A sum of squares for the ionic Hubbard model on the complete bipartite graph of 2 + 3 sites

The operator cᵢσ removes an electron of spin σ, with nᵢσ = c†ᵢσcᵢσ and nᵢ = nᵢ↑ + nᵢ↓. Summing over both spins, over all sites and over the bonds 1–3, 1–4, 1–5, 2–3, 2–4, 2–5, H = −Σ t(c†ᵢσcⱼσ + h.c.) + Σ U nᵢ↑nᵢ↓ + Σ ε nᵢ. There are N particles. Enclose the lowest eigenvalue E₀ for
  (a) t = 3; U = 2; ε = −2 on sites 1, 2 and 0 elsewhere; N = 6
  (b) t = 1; U = 1; ε = −1 on sites 1, 2 and 0 elsewhere; N = 5

Bounds are rounded outwards (lower ones down, upper ones up). Unless stated otherwise, percentages come from the rounded numbers as printed.

(a) The aim is to write the energy as a constant plus squares A†A, whose means cannot be negative. H is unchanged by complex conjugation, ↑ ↔ ↓ and the site permutations (3 4 5), (1 2) and (3 4). Average the ground state over the group that these generate, and write ≃ between operators that then have equal means. Then H ≃ −8n₁↑ − 72c†₁↑c₃↑ + 4n₁↑n₁↓ + 6n₃↑n₃↓. Take
  A₁ = 6c₁↑ + 6c₂↑ − 5c₃↑ − 5c₄↑ − 5c₅↑
    A₁†A₁ = 36n₁↑ + 36n₂↑ + 25n₃↑ + 25n₄↑ + 25n₅↑ + (36c†₁↑c₂↑ − 30c†₁↑c₃↑ − 30c†₁↑c₄↑ − 30c†₁↑c₅↑ − 30c†₂↑c₃↑ − 30c†₂↑c₄↑ − 30c†₂↑c₅↑ + 25c†₃↑c₄↑ + 25c†₃↑c₅↑ + 25c†₄↑c₅↑ + h.c.) ≃ 72n₁↑ + 75n₃↑ + 72c†₁↑c₂↑ − 360c†₁↑c₃↑ + 150c†₃↑c₄↑
  A₂ = c†₂↑ − n₂↓c†₂↑
    A₂†A₂ = 1 − n₂↑ − n₂↓ + n₂↑n₂↓ ≃ 1 − 2n₁↑ + n₁↑n₁↓
  A₃ = 6c†₁↑ + 6c†₂↑ + 5c†₃↑ + 5c†₄↑ + 5c†₅↑
    A₃†A₃ = 147 − 36n₁↑ − 36n₂↑ − 25n₃↑ − 25n₄↑ − 25n₅↑ − (36c†₁↑c₂↑ + 30c†₁↑c₃↑ + 30c†₁↑c₄↑ + 30c†₁↑c₅↑ + 30c†₂↑c₃↑ + 30c†₂↑c₄↑ + 30c†₂↑c₅↑ + 25c†₃↑c₄↑ + 25c†₃↑c₅↑ + 25c†₄↑c₅↑ + h.c.) ≃ 147 − 72n₁↑ − 75n₃↑ − 72c†₁↑c₂↑ − 360c†₁↑c₃↑ − 150c†₃↑c₄↑
  A₄ = n₄↑n₄↓
    A₄² = n₄↑n₄↓ ≃ n₃↑n₃↓
Let W = A₁†A₁ + 40A₂†A₂ + A₃†A₃ + 60A₄², and compare it with the energy term by term:
operator | coefficient in W | in 10H
c†₁↑c₃↑ | −360 − 360 = −720 | −720
n₁↑n₁↓ | 40 | 40
n₃↑n₃↓ | 60 | 60
n₁↑ | 72 + 40·(−2) − 72 = −80 | −80
c†₁↑c₂↑ | 72 − 72 = 0 | 0
n₃↑ | 75 − 75 = 0 | 0
c†₃↑c₄↑ | 150 − 150 = 0 | 0
1 | 40 + 147 = 187 | 0
So 10H ≃ W − 187. As ⟨W⟩ ≥ 0, E₀ ≥ −187/10 = −18.7.

For an upper bound, fill the orthogonal orbitals (−1, 1, 0, 0, 0), (1, 1, 2, 0, 0) and (1, 1, −1, 2, 2) with both spins. Then γᵢⱼ = ⟨c†ᵢcⱼ⟩ for one spin is the sum of vᵢvⱼ/|v|² over the orbitals v, so γ₁₁ = γ₂₂ = γ₃₃ = 25/33, γ₄₄ = γ₅₅ = 4/11, γ₁₃ = γ₂₃ = 8/33, γ₁₄ = γ₁₅ = γ₂₄ = γ₂₅ = 2/11. By Wick's theorem, ⟨nᵢnⱼ⟩ = γᵢᵢγⱼⱼ − γᵢⱼ², without the last term for opposite spins, so ⟨n₁↑n₁↓⟩ = ⟨n₂↑n₂↓⟩ = ⟨n₃↑n₃↓⟩ = 625/1089, ⟨n₄↑n₄↓⟩ = ⟨n₅↑n₅↓⟩ = 16/121. This gives −24·(8/33) − 48·(2/11) = −160/11 from the hopping, 6·(625/1089) + 4·(16/121) = 1442/363 from the interaction and −8·(25/33) = −200/33 from the site terms. So ⟨H⟩ = −6038/363 ≤ −16.6336.

Hence −18.7 ≤ E₀ ≤ −16.6336, a gap of 14% of the energy that the trial state gains by hopping (14.545). Numerically (uncertified) E₀ ≈ −17.7335, so the upper bound has 53% of the slack. Of the unrounded lower bound's slack in the ground state, in shares rounded to add up, the squares in turn hold 5%, 18%, 7%, 70%.

(b) Average as before. Then H ≃ −4n₁↑ − 24c†₁↑c₃↑ + 2n₁↑n₁↓ + 3n₃↑n₃↓. Take
  A₁ = 5c₁↑ + 4c₂↑ − 4c₃↑ − 4c₄↑ − 4c₅↑ + n₂↓c₂↑
    A₁†A₁ = 25n₁↑ + 16n₂↑ + 16n₃↑ + 16n₄↑ + 16n₅↑ + 9n₂↑n₂↓ + (20c†₁↑c₂↑ − 20c†₁↑c₃↑ − 20c†₁↑c₄↑ − 20c†₁↑c₅↑ − 16c†₂↑c₃↑ − 16c†₂↑c₄↑ − 16c†₂↑c₅↑ + 16c†₃↑c₄↑ + 16c†₃↑c₅↑ + 16c†₄↑c₅↑ + 5n₂↓c†₁↑c₂↑ − 4n₂↓c†₂↑c₃↑ − 4n₂↓c†₂↑c₄↑ − 4n₂↓c†₂↑c₅↑ + h.c.) ≃ 41n₁↑ + 48n₃↑ + 40c†₁↑c₂↑ − 216c†₁↑c₃↑ + 96c†₃↑c₄↑ + 9n₁↑n₁↓ + 10n₁↑c†₁↓c₂↓ − 24n₁↑c†₁↓c₃↓
  A₂ = 6c†₁↑ + 5c†₂↑ + 4c†₃↑ + 4c†₄↑ + 4c†₅↑ − n₁↓c†₁↑
    A₂†A₂ = 109 − 36n₁↑ − 11n₁↓ − 25n₂↑ − 16n₃↑ − 16n₄↑ − 16n₅↑ + 11n₁↑n₁↓ − (30c†₁↑c₂↑ + 24c†₁↑c₃↑ + 24c†₁↑c₄↑ + 24c†₁↑c₅↑ + 20c†₂↑c₃↑ + 20c†₂↑c₄↑ + 20c†₂↑c₅↑ + 16c†₃↑c₄↑ + 16c†₃↑c₅↑ + 16c†₄↑c₅↑ − 5n₁↓c†₁↑c₂↑ − 4n₁↓c†₁↑c₃↑ − 4n₁↓c†₁↑c₄↑ − 4n₁↓c†₁↑c₅↑ + h.c.) ≃ 109 − 72n₁↑ − 48n₃↑ − 60c†₁↑c₂↑ − 264c†₁↑c₃↑ − 96c†₃↑c₄↑ + 11n₁↑n₁↓ + 10n₁↑c†₁↓c₂↓ + 24n₁↑c†₁↓c₃↓
  A₃ = 2c†₁↑ − c†₂↑ − 2n₁↓c†₁↑
    A₃†A₃ = 5 − 4n₁↑ − 4n₁↓ − n₂↑ + 4n₁↑n₁↓ + (2c†₁↑c₂↑ − 2n₁↓c†₁↑c₂↑ + h.c.) ≃ 5 − 9n₁↑ + 4c†₁↑c₂↑ + 4n₁↑n₁↓ − 4n₁↑c†₁↓c₂↓
Let W = A₁†A₁ + A₂†A₂ + 5A₃†A₃:
operator | in W | in 20H
c†₁↑c₃↑ | −216 − 264 = −480 | −480
n₁↑n₁↓ | 9 + 11 + 5·4 = 40 | 40
n₃↑n₃↓ | 0 | 60
n₁↑ | 41 − 72 + 5·(−9) = −76 | −80
c†₁↑c₂↑ | 40 − 60 + 5·4 = 0 | 0
n₁↑c†₁↓c₂↓ | 10 + 10 + 5·(−4) = 0 | 0
n₃↑ | 48 − 48 = 0 | 0
c†₃↑c₄↑ | 96 − 96 = 0 | 0
n₁↑c†₁↓c₃↓ | −24 + 24 = 0 | 0
1 | 109 + 5·5 = 134 | 0
So 20H ≃ W − 134 − 4n₁↑ + 60n₃↑n₃↓. As ⟨W⟩ ≥ 0 and products of n's have means in [0, 1] and the other terms in [−½, ½], E₀ ≥ (−134 − 4)/20 = −69/10 = −6.9.

For an upper bound, take the product (unnormalized; a ket lists its sites' occupations 0, ↑, ↓ or 2, and its own creation operators stand in the order of those sites, ↑ before ↓):
  4|2↑0⟩ − 4|20↑⟩ − 2|↑20⟩ − 3|↑↑↓⟩ − 3|↑↓↑⟩ + 2|↑02⟩ + 5|↓↑↑⟩ − 2|02↑⟩ + 2|0↑2⟩ on sites 1, 3 and 4, with ⟨c†₁↑c₃↑⟩ = ⟨c†₁↓c₃↓⟩ = ⟨c†₁↑c₄↑⟩ = ⟨c†₁↓c₄↓⟩ = 30/91, ⟨n₁↑n₁↓⟩ = 32/91, ⟨n₃↑n₃↓⟩ = ⟨n₄↑n₄↓⟩ = 8/91, ⟨n₁↑⟩ = 58/91, ⟨n₁↓⟩ = 57/91
  5|20⟩ + 4|↑↓⟩ − 4|↓↑⟩ + 2|02⟩ on sites 2 and 5, with ⟨c†₂↑c₅↑⟩ = ⟨c†₂↓c₅↓⟩ = 28/61, ⟨n₂↑n₂↓⟩ = 25/61, ⟨n₅↑n₅↓⟩ = 4/61, ⟨n₂↑⟩ = ⟨n₂↓⟩ = 41/61
The blocks are created one after another. Between two of them, hopping has mean 0, and densities are independent. This gives −8·(30/91) − 4·(28/61) = −24832/5551 from the hopping, 32/91 + 25/61 + 2·(8/91) + 4/61 = 5567/5551 from the interaction and −58/91 − 57/91 − 2·(41/61) = −14477/5551 from the site terms. So ⟨H⟩ ≤ −6.0785.

Hence −6.9 ≤ E₀ ≤ −6.0785, a gap of 18% of the energy that the trial state gains by hopping (4.473). Numerically E₀ ≈ −6.5976, so the upper bound has 63% of the slack. The squares hold 7%, 9%, 16%, and the leftover terms 68%.